Which solvable potential comes closest to a power plus a logarithm?

In the continuum in three dimensions, H = −∇² + V(r) (ħ = 1, mass ½), with V(r) = r + 4 ln r. With n radial nodes, bound the levels (n = 0, ℓ = 3), (n = 1, ℓ = 2), (n = 2, ℓ = 1) and (n = 3, ℓ = 0) by pointwise comparison with solvable potentials. Errors, in brackets, are relative to the kinetic energy.

Bounds are rounded outwards (lower ones down, upper ones up). Errors and the gap come from the printed numbers.

Let U be V plus the centrifugal term. If U − W ≥ c everywhere, min–max puts each level above c plus W's level, and U − W ≤ c puts it below. Each c is proved in interval arithmetic, for rounded parameters. Only some of the forms tried are listed. On each side the last is the best, leaving aside any that barely improves on a simpler one. Errors are measured from the middle of the node count's interval.

For n = 0, ℓ = 3, U = r + 4 ln r + 12/r², and a validated node count gives 9.0717 < E < 9.0718, with a kinetic energy near 3.22.
- The Coulomb form, W = s(s − 1)/r² − b/r, has the level −b²/(2n + 2s)². With s = 4 and b = 14.1: W = 12/r² − 14.1/r and U − W ≥ 11.76, tightest at r ≈ 2.3. Adding −(14.1/8)² ≈ −3.106 gives E ≥ 8.65 (13%).
- The Pöschl–Teller form, W = α²s(s − 1)/sinh²(αr) − α²b(b + 1) sech²(αr), has the level −α²(b − s − 2n)² if b > s + 2n. With α = 0.29, s = 3.55 and b = 10.5: W = 0.76131525/sinh²(0.29r) − 10.155075 sech²(0.29r) and U − W ≥ 13.1009, tightest at r ≈ 3.0. Adding −(0.29·6.95)² ≈ −4.0622 gives E ≥ 9.038 (1.0%).
- From below, the search found no gain from moving s away from 4 in the Coulomb form.
- The oscillator form, W = s(s − 1)/r² + b²r², has the level b(4n + 2s + 1). With s = 4 and b = 0.72: W = 12/r² + 0.5184r² and U − W ≤ 2.926, tightest at r ≈ 2.5. Adding 0.72·9 ≈ 6.480 gives E ≤ 9.41 (11%).
- The trigonometric Rosen–Morse form, W = s(s − 1)α²/sin²(αr) − bα cot(αr), has the level −b²/(2n + 2s)² + α²(n + s)² inside a wall at π/α. With α = 0.36, s = 4.96 and b = 16.2: W = 2.54555136/sin²(0.36r) − 5.832 cot(0.36r) and U − W ≤ 8.5721, tightest at r ≈ 1.8 and 3.1. Adding 1.7856² − (16.2/9.92)² ≈ 0.5215 gives E ≤ 9.094 (0.69%).
- From above, the search found no gain from moving s away from 4 in the oscillator form.
The gap is 1.7%. This is how far the two best curves lie from U:
r | 1.2 | 1.8 | 2.4 | 3.1 | 3.9
probability inside r | 2% | 17% | 50% | 84% | 98%
Pöschl–Teller, below | 0.1411 | 0.0232 | 0.0207 | 0.0007 | 0.1067
trigonometric Rosen–Morse, above | 0.1811 | 0.0007 | 0.0085 | 0.0002 | 0.0751

For n = 1, ℓ = 2, U = r + 4 ln r + 6/r², and a validated node count gives 9.9076 < E < 9.9077, with a kinetic energy near 3.40.
- Coulomb, with s = 3 and b = 14.2: W = 6/r² − 14.2/r and U − W ≥ 11.804, tightest at r ≈ 2.3. Adding −(14.2/8)² ≈ −3.151 gives E ≥ 8.65 (37%).
- Pöschl–Teller, with α = 0.3, s = 2.6 and b = 10.6: W = 0.3744/sinh²(0.3r) − 11.0664 sech²(0.3r) and U − W ≥ 13.0641, tightest at r ≈ 1.1 and 3.4. Adding −(0.3·6)² ≈ −3.2400 gives E ≥ 9.824 (2.5%).
- Oscillator, with s = 3 and b = 0.632: W = 6/r² + 0.399424r² and U − W ≤ 3.802, tightest at r ≈ 2.9. Adding 0.632·11 ≈ 6.952 gives E ≤ 10.76 (25%).
- Trigonometric Rosen–Morse, with α = 0.38, s = 3.92 and b = 14.2: W = 1.65286016/sin²(0.38r) − 5.396 cot(0.38r) and U − W ≤ 8.5741, tightest at r ≈ 1.2 and 3.6. Adding 1.8696² − (14.2/9.84)² ≈ 1.4129 gives E ≤ 9.987 (2.3%).

For n = 2, ℓ = 1, U = r + 4 ln r + 2/r², and a validated node count gives 10.742 < E < 10.743, with a kinetic energy near 3.57.
- Coulomb, with s = 2 and b = 14.1: W = 2/r² − 14.1/r and U − W ≥ 11.76, tightest at r ≈ 2.3. Adding −(14.1/8)² ≈ −3.106 gives E ≥ 8.65 (59%).
- Pöschl–Teller, with α = 0.31, s = 1.63 and b = 10.9: W = 0.09868509/sinh²(0.31r) − 12.465131 sech²(0.31r) and U − W ≥ 13.176, tightest at r ≈ 0.75 and 3.8. Adding −(0.31·5.27)² ≈ −2.669 gives E ≥ 10.50 (6.8%).
- Oscillator, with s = 2 and b = 0.563: W = 2/r² + 0.316969r² and U − W ≤ 4.632, tightest at r ≈ 3.4. Adding 0.563·13 ≈ 7.319 gives E ≤ 11.96 (34%).
- Trigonometric Rosen–Morse, with α = 0.4, s = 2.92 and b = 12.1: W = 0.897024/sin²(0.4r) − 4.84 cot(0.4r) and U − W ≤ 8.632, tightest at r ≈ 4.0. Adding 1.968² − (12.1/9.84)² ≈ 2.361 gives E ≤ 11.00 (7.2%).

For n = 3, ℓ = 0, U = r + 4 ln r, and a validated node count gives 11.583 < E < 11.584, with a kinetic energy near 3.75.
- Pöschl–Teller, with α = 0.36, s = 0.76 and b = 10.4: W = −0.02363904/sinh²(0.36r) − 15.365376 sech²(0.36r) and U − W ≥ 12.644, tightest at r ≈ 0.30 and 4.0. Adding −(0.36·3.64)² ≈ −1.717 gives E ≥ 10.92 (18%).
- Oscillator, with s = 1 and b = 0.519: W = 0.269361r² and U − W ≤ 5.251, tightest at r ≈ 3.8. Adding 0.519·15 ≈ 7.785 gives E ≤ 13.04 (39%).
- Trigonometric Rosen–Morse, with α = 0.42, s = 1.98 and b = 9.61: W = 0.34228656/sin²(0.42r) − 4.0362 cot(0.42r) and U − W ≤ 8.809, tightest at r ≈ 0.52 and 4.4. Adding 2.0916² − (9.61/9.96)² ≈ 3.444 gives E ≤ 12.26 (18%).

By these comparisons, the step from (n = 0, ℓ = 3) up to (n = 1, ℓ = 2) is between 0.73 and 0.95, which proves their order.